Twelve impenetrable particles of unequal masses

Point particles of masses 4, 3, 3, 4, 3, 4, 6, 3, 6, 4, 6 and 6 keep that order in a hard box of length 1. H = −Σ(1/mᵢ)∂ᵢ², and ψ vanishes at every contact, so this is a billiard in a 12-simplex. Bound its ground energy E, in units of π².

Bounds are rounded outwards (lower ones down, upper ones up). Percentages come from the printed bounds.

Equal masses m are free fermions with E = 650/m, and adding mass lowers E, so 325/3 ≤ E ≤ 650/3.

Let s₀, …, s₁₂ be the gaps. Their product φ is positive, and its local energy Hφ/φ, whose minimum is a lower bound (Barta), is 1/(2s₀s₁) + 2/(3s₁s₂) + 2/(3s₂s₃) + 1/(2s₃s₄) + 2/(3s₄s₅) + 1/(2s₅s₆) + 1/(3s₆s₇) + 2/(3s₇s₈) + 1/(3s₈s₉) + 1/(2s₉s₁₀) + 1/(3s₁₀s₁₁) + 1/(3s₁₁s₁₂). Apply AM–GM with the weights (8, 6, 7, 6, 7, 6, 5, 8, 4, 7, 5, 7)/76. The resulting monomial is least at s = (8, 14, 13, 13, 13, 13, 11, 13, 12, 11, 12, 12, 7)/152, so π²E ≥ 8×76³/(7⁷·8⁸·11²²·12³⁶·13⁶⁵·14¹⁴·18⁶·21¹⁴·24²⁴·28⁷·30¹⁰·32⁸·42⁷)^(1/76), or E ≥ 97.21.

Dropping the kinetic energy of every (k + 1)-th particle turns it into a wall that may stand anywhere. A block between walls costs e/length², and by Hölder the blocks together cost at least (Σ∛e)³. Unequal blocks are triangles and tetrahedra, certified by finite elements. Their e and all cube roots are rounded down.

k | frozen particles | blocks' masses and e | cost
1 | 1, 3, 5, 7, 9, 11 | (3) 1/3; (4) 1/4; (4) 1/4; (3) 1/3; (4) 1/4; (6) 1/6 | (0.693 + 0.629 + 0.629 + 0.693 + 0.629 + 0.550)³ ≥ 55.87
1 | 2, 4, 6, 8, 10, 12 | (4) 1/4; (3) 1/3; (3) 1/3; (6) 1/6; (6) 1/6; (6) 1/6 | (0.629 + 0.693 + 0.693 + 0.550 + 0.550 + 0.550)³ ≥ 49.22
2 | 1, 4, 7, 10 | (3, 3) 5/3; (3, 4) 1.450; (3, 6) 1.214; (6, 6) 5/6 | (1.185 + 1.131 + 1.066 + 0.941)³ ≥ 80.78
2 | 2, 5, 8, 11 | (4) 1/4; (3, 4) 1.450; (4, 6) 1.031; (6, 4) 1.031; (6) 1/6 | (0.629 + 1.131 + 1.010 + 1.010 + 0.550)³ ≥ 81.18
2 | 3, 6, 9, 12 | (4, 3) 1.450; (4, 3) 1.450; (6, 3) 1.214; (4, 6) 1.031 | (1.131 + 1.131 + 1.066 + 1.010)³ ≥ 81.63
3 | 1, 5, 9 | (3, 3, 4) 4.237; (4, 6, 3) 3.506; (4, 6, 6) 2.713 | (1.618 + 1.519 + 1.394)³ ≥ 93.02
3 | 2, 6, 10 | (4) 1/4; (3, 4, 3) 4.304; (6, 3, 6) 2.964; (6, 6) 5/6 | (0.629 + 1.626 + 1.436 + 0.941)³ ≥ 99.38
3 | 3, 7, 11 | (4, 3) 1.450; (4, 3, 4) 3.835; (3, 6, 4) 3.506; (6) 1/6 | (1.131 + 1.565 + 1.519 + 0.550)³ ≥ 108.1
3 | 4, 8, 12 | (4, 3, 3) 4.237; (3, 4, 6) 3.419; (6, 4, 6) 2.662 | (1.618 + 1.506 + 1.385)³ ≥ 91.67

Each particle moves in k of its k + 1 rows, so E ≥ 55.87 + 49.22 ≥ 105.0, E ≥ (80.78 + 81.18 + 81.63)/2 ≥ 121.7 and E ≥ (93.02 + 99.38 + 108.1 + 91.67)/3 ≥ 130.7. From above, try Πsᵃ, with a power a for each gap.

gap | adjacent Σ1/m | a | Σ(1/m)/(2a − 1) | mean s
s₀ | 1/4 | 5/4 | 1/6 | 3.5/50.5 = 0.069
s₁ | 1/4 + 1/3 = 7/12 | 3/2 | 7/24 | 4/50.5 = 0.079
s₂ | 1/3 + 1/3 = 2/3 | 7/4 | 4/15 | 4.5/50.5 = 0.089
s₃ | 1/3 + 1/4 = 7/12 | 3/2 | 7/24 | 4/50.5 = 0.079
s₄ | 1/4 + 1/3 = 7/12 | 3/2 | 7/24 | 4/50.5 = 0.079
s₅ | 1/3 + 1/4 = 7/12 | 3/2 | 7/24 | 4/50.5 = 0.079
s₆ | 1/4 + 1/6 = 5/12 | 3/2 | 5/24 | 4/50.5 = 0.079
s₇ | 1/6 + 1/3 = 1/2 | 3/2 | 1/4 | 4/50.5 = 0.079
s₈ | 1/3 + 1/6 = 1/2 | 3/2 | 1/4 | 4/50.5 = 0.079
s₉ | 1/6 + 1/4 = 5/12 | 3/2 | 5/24 | 4/50.5 = 0.079
s₁₀ | 1/4 + 1/6 = 5/12 | 3/2 | 5/24 | 4/50.5 = 0.079
s₁₁ | 1/6 + 1/6 = 1/3 | 5/4 | 2/9 | 3.5/50.5 = 0.069
s₁₂ | 1/6 | 1 | 1/6 | 3/50.5 = 0.059

With Σ(2a + 1) = 50.5 and the fourth column's sum, Dirichlet's integral gives π²E ≤ 49.5×48.5×(1121/360)/4. A polynomial factor improves on it:

degree | terms | E ≤ | excess over 130.7 | time
0 | 1 | 189.4 | 45% | 10 ms
1 | 13 | 187.7 | 44% | 10 ms
2 | 91 | 174.4 | 33% | 30 ms
3 | 455 | 170.7 | 31% | 0.6 s

So 130.7 ≤ E ≤ 170.7, where the lower bound is that of k = 3. The last trial state has the mean gaps (0.064, 0.083, 0.089, 0.085, 0.085, 0.084, 0.076, 0.080, 0.079, 0.075, 0.075, 0.069, 0.056).